Weighted clusters for the transverse-field Ising ferromagnet on the pendant-spin CdSO₄ net, J = (−1, −1, −1), h = 3

Spins 1/2 with Pauli matrices X, Y, Z sit on the infinite CdSO₄ net with one extra site hanging from every site. Its 3D cell has four sites (A1, A2, B1, B2), and A1(1,0,0) is A1 shifted by (1,0,0) cells. Each cell's six bonds form three symmetry classes:
class 1, J₁ = −1: A1–A1(1,0,0), A2–A2(0,1,0) (making chains)
class 2, J₂ = −1: A1–A2, A1–A2(0,0,1) (making chains)
class 3, J₃ = −1: A1–B2, A2–B1 (to the pendant sites, making dimers)
H = Σ J ZᵢZⱼ − h Σ Xᵢ counts each bond once, with h = 3. Bound the ground-state energy per site, e.

Bounds are rounded outwards (lower ones down, upper ones up), and a tiny safety margin can shift even round values. Gaps and percentages come from the printed numbers.

Let z₁, z₂, z₃ be the means of ⟨ZZ⟩ over each class and x(A), x(B) those of ⟨X⟩ over each letter's sites. Then e = −0.5 z₁ − 0.5 z₂ − 0.5 z₃ − 1.5 x(A) − 1.5 x(B). A site's X term anticommutes with its half of its bonds, of norm 2.5 at an A site and 0.5 at a B site. Their squares add, so e ≥ −(1/2)√(3² + 2.5²) − (1/2)√(3² + 0.5²) ≥ −3.4733.

Any state bounds e from above. These repeat a unit along the given cell vectors, perhaps with commuting or disjoint gates on top, so that interval arithmetic can evaluate them on the infinite lattice.
optimized unit | repeated by | e ≤
four unentangled spins | (1,0,0) (0,1,0) (0,0,1) | −3.1019
four spins with 6 commuting gates exp(−iθSᶻSᶻ), one a bond, in local axes | (1,0,0) (0,1,0) (0,0,1) | −3.1398
one 16-site cluster | (2,0,0) (1,0,−1) (1,−2,0) | −3.1295
one 16-site cluster joined by two 4-site gates | (2,0,0) (0,2,0) (0,0,1) | −3.1391

For Anderson's cluster bound, spread one cell's total couplings, −2 for z₁, −2 for z₂, −2 for z₃, −6 for x(A) and −6 for x(B), over the matching terms in a cluster, to make an operator W. Averaged over its symmetry copies, ⟨W⟩ = 4e in the ground state, so e ≥ λ/4 for its lowest eigenvalue λ. The weights can be tuned, and other terms added with weights that cancel over equivalent places, since neither changes that average. These are five of 38 clusters tried with tuned weights, each the best trade-off of bound and simplicity in its size range, except IV, picked as a weaker contrast:
I, A1 with its five neighbours: A1, B2, A1(1,0,0), A1(−1,0,0), A2, A2(0,0,1)
II, A1 with its five neighbours and three further sites: A1, A1(−1,0,0), A1(1,0,0), A2, A2(0,0,1), B2, B2(−1,0,0), A2(−1,0,0), A2(−1,0,1)
III, a class-2 bond with its eight neighbours: A1, A2, B1, B2, A1(0,0,−1), A2(0,0,1), A1(1,0,0), A1(−1,0,0), A2(0,1,0), A2(0,−1,0)
IV, A1 with its five neighbours and four further sites: A1, B2, A1(1,0,0), A1(−1,0,0), A2, A2(0,0,1), B1, B1(0,0,1), A1(2,0,0), A1(−2,0,0)
V, a class-1 bond with its eight neighbours and two further sites: A1, A1(1,0,0), B2, B2(1,0,0), A1(−1,0,0), A1(2,0,0), B2(−1,0,0), B2(2,0,0), A2, A2(1,0,0), A2(0,0,1), A2(1,0,1)

The table has certified lower bounds on e, with the number of free weights in brackets. The gap is from a row's best bound to the best trial state's energy, relative to that energy's magnitude, 3.1398.
cluster | sites | bonds by class | equal weights | tuned weights | added pair terms | added three-site terms | gap | seconds
I | 6 | 2+2+1 | −3.2946 | −3.2061 (2) | none free | none free | 2.1% | 0.3
II | 9 | 2+4+2 | −3.3037 | −3.1909 (8) | −3.1817 (35) | −3.1814 (178) | 1.3% | 7
III | 10 | 4+3+2 | −3.2843 | −3.1837 (3) | −3.1782 (11) | −3.1782 (43) | 1.2% | 1
IV | 10 | 4+2+3 | −3.2925 | −3.1936 (6) | −3.1868 (16) | −3.1867 (44) | 1.5% | 2
V | 12 | 3+4+4 | −3.2752 | −3.1823 (5) | −3.1779 (27) | not run | 1.2% | 4
On V, tuned weights close 69% of the gap from −3.2752 and added pair terms 3.2%.

Number the sites of III from 1 to 10. Each row's terms share its weight evenly.
for | terms | equal weight | mean in a ground state of that W | tuned weight
z₁ | 1–7, 1–8, 2–9, 2–10 | −2 | 0.408 | −2
z₂ | 1–2 | −2/3 | 0.590 | −1.1
z₂ | 1–6, 2–5 | −4/3 | 0.500 | −0.9
z₃ | 1–4, 2–3 | −2 | 0.281 | −2
x(A) | 1, 2 | −1.5 | 0.628 | −4.7
x(A) | 5, 6 | −1.5 | 0.856 | −0.4
x(A) | 7, 8, 9, 10 | −3 | 0.906 | −0.9
x(B) | 3, 4 | −6 | 0.959 | −6
Equal weights let x(A) be 0.628 on site 1 but 0.906 on the equivalent site 7. Tuning gives these two terms the weights −2.4 and −0.23, and both means become 0.826 in a mixture of the tuned W's lowest states. With these rounded weights, interval Cholesky factorization proves W ≥ −12.7352, so e ≥ −3.1838. The table's −3.1837 comes from a separate certificate, with the weights tuned to seven decimals.

That optimum still tells apart operators that the lattice makes equivalent. Added terms equalize the set below, the best of up to four tried, using one of the eight further free weights.
added terms | mean beforehand | weight
Z₁Z₉, Z₁Z₁₀, Z₂Z₇, Z₂Z₈ | 0.300 | −0.4
Z₅Z₉, Z₅Z₁₀, Z₆Z₇, Z₆Z₈ | 0.402 | 0.4
The eight earlier weights are now −2, −1, −1, −2, −4.9, −0.2, −0.9, −6. With this rounding, W ≥ −12.7169, so e ≥ −3.1793, a gain of 0.0045. The table's −3.1782 comes from a separate certificate, with all eleven free weights tuned to seven decimals.

The best lower bound is the table's entry for V with added pair terms, whose certificate isn't printed. So −3.1779 ≤ e ≤ −3.1398, which is 0.0379 to 0.0760 below the unentangled state's −3.1019. Quantum Monte Carlo on 1024 sites at temperature 1/10 gives an uncertified −3.1447 ± 0.0007, 87% of the way from the lower bound to the upper.
uncertified mean | optimum of cluster V | best trial state | difference × coefficient in e
z₁ | 0.3689 | 0.4114 | −0.0213
z₂ | 0.3811 | 0.4114 | −0.0152
z₃ | 0.2080 | 0.2022 | 0.0029
x(A) | 0.8232 | 0.7764 | 0.0702
x(B) | 0.9760 | 0.9751 | 0.0014
The last column adds up to 0.0380, which differs from cluster V's gap of 0.0381 owing to rounding.

Retuning cluster III, without added terms, at other values of h gives these bounds, beside some of its uncertified means:
h | e ≥ | x(A) | x(B)
0 | −1.5001 | 0.00 | 0.00
1 | −1.7623 | 0.22 | 0.72
2 | −2.3629 | 0.52 | 0.92
4 | −4.1197 | 0.93 | 0.99
5 | −5.0896 | 0.96 | 0.99
7 | −7.0602 | 0.98 | 1.00
Used as a trial state at another h, the original ground state has energy e + (−0.5 x(A) − 0.5 x(B))(h − 3), which can't be below that row's bound. Since e ≤ −3.1398, h = 5 gives 0.5 x(A) + 0.5 x(B) ≤ (−5.0896 + 3.1398)/(−2) ≤ 0.975 and h = 2 gives 0.5 x(A) + 0.5 x(B) ≥ (−2.3629 + 3.1398)/1 ≥ 0.776.